Two electrons in a prolate quantum dot

Two electrons in a trap with frequencies 1.5, 1.5 and 1 have the relative Hamiltonian H = p² + ¼[2.25(x² + y²) + z²] + λ/r on ℝ³, in oscillator units, with λ = 9. E₁ ≤ E₂ ≤ … are its triplet levels that are even in z, with angular momentum 3 about that axis.

Bounds, including ρ, are rounded outwards (lower ones down, upper ones up). Gaps come from the printed numbers.

At λ = 0, the levels (i + ½) + 1.5(j + 1), with i even and j = 3, 5, …, begin with 6.5 at (0, 3), 8.5 at (2, 3), 9.5 at (0, 5), 10.5 at (4, 3), 11.5 at (2, 5), 12.5 at (0, 7), 12.5 at (6, 3) and 13.5 at (4, 5). The tangent 9/r ≥ 13.5/2.9 − 4.5r²/2.9³ takes 0.73804 off each squared trap frequency, leaving modes 0.5118 and 1.2296. So E₁ ≥ 9.829 from 4.6552 + 0.5 × 0.5118 + 4 × 1.2296 and E₂ ≥ 10.853 from 4.6552 + 2.5 × 0.5118 + 4 × 1.2296.

Trial functions are rᵏ Y(l, m = 3) exp(−0.3r²), with θ the angle from the z axis and |l| ≤ k ≤ D. H sends rᵏ to [l(l + 1) − k(k + 1)]rᵏ⁻² + λrᵏ⁻¹ + (1.2k + 1.8)rᵏ + (0.2025 − 0.3125 cos²θ)rᵏ⁺², and between l = 3, 5 and 7, cos²θ has diagonal 1/9, 41/117, 93/221 and couplings √(16/891) and √(72/1859).

Levels rise with λ, and if Eₙ₊₁ ≥ ρ, a state with mean η < ρ and variance σ² proves Eₙ ≥ η − σ²/(ρ − η). So start from E₈ ≥ 13.5, and raise λ while the Ritz value of E₇ (D = 28) stays under that.
λ | Ritz values just below η | η − σ²/(ρ − η) | from here on
2.5 | 10.49, 11.24, 12.28, 13.18 | 13.4382 − (1.5×10⁻¹⁴)/(13.5 − 13.4382) | E₇ ≥ 13.438
3.25 | 9.59, 10.78, 11.46, 12.52 | 13.3777 − (8.0×10⁻¹²)/(13.438 − 13.3777) | E₆ ≥ 13.377
5.75 | 8.87, 10.39, 11.73, 12.18 | 13.2752 − (8.0×10⁻¹⁵)/(13.377 − 13.2752) | E₅ ≥ 13.275
9 | 10.11, 11.41, 12.90 | 13.1042 − (1.9×10⁻¹³)/(13.275 − 13.1042) | E₄ ≥ 13.104

At λ = 9, take ρ = 13.104. On the lowest three Ritz vectors, each negative eigenvalue μ of H − ρ against (H − ρ)² gives one of Lehmann's lower bounds ρ + 1/μ, from E₃ down. E₁'s gap is relative to its Coulomb shift 3.61.
D | functions | E₃ | E₂ | E₁ | σ² for E₁ | gap | time
6 | 6 | [11.76, 12.95] | [11.27, 11.69] | [10.098, 10.116] | 0.035 | 0.50% | 6 ms
8 | 12 | [12.808, 12.907] | [11.371, 11.445] | [10.1048, 10.1061] | 0.0034 | 0.036% | 9 ms
12 | 30 | [12.8923, 12.8993] | [11.41118, 11.41179] | [10.1054223, 10.1054255] | 9.1×10⁻⁶ | 8.9×10⁻⁵% | 20 ms
16 | 56 | [12.898980, 12.899018] | [11.4116640, 11.4116653] | [10.105424509, 10.105424513] | 9.6×10⁻⁹ | 1.1×10⁻⁷% | 30 ms
For E₁ alone, ρ = 10.853 would have served too. E₁'s trial state has weights 0.9310, 0.0656, 0.0033, 0.0001 in l = 3, 5, 7, 9, and under 0.0001 in each other l.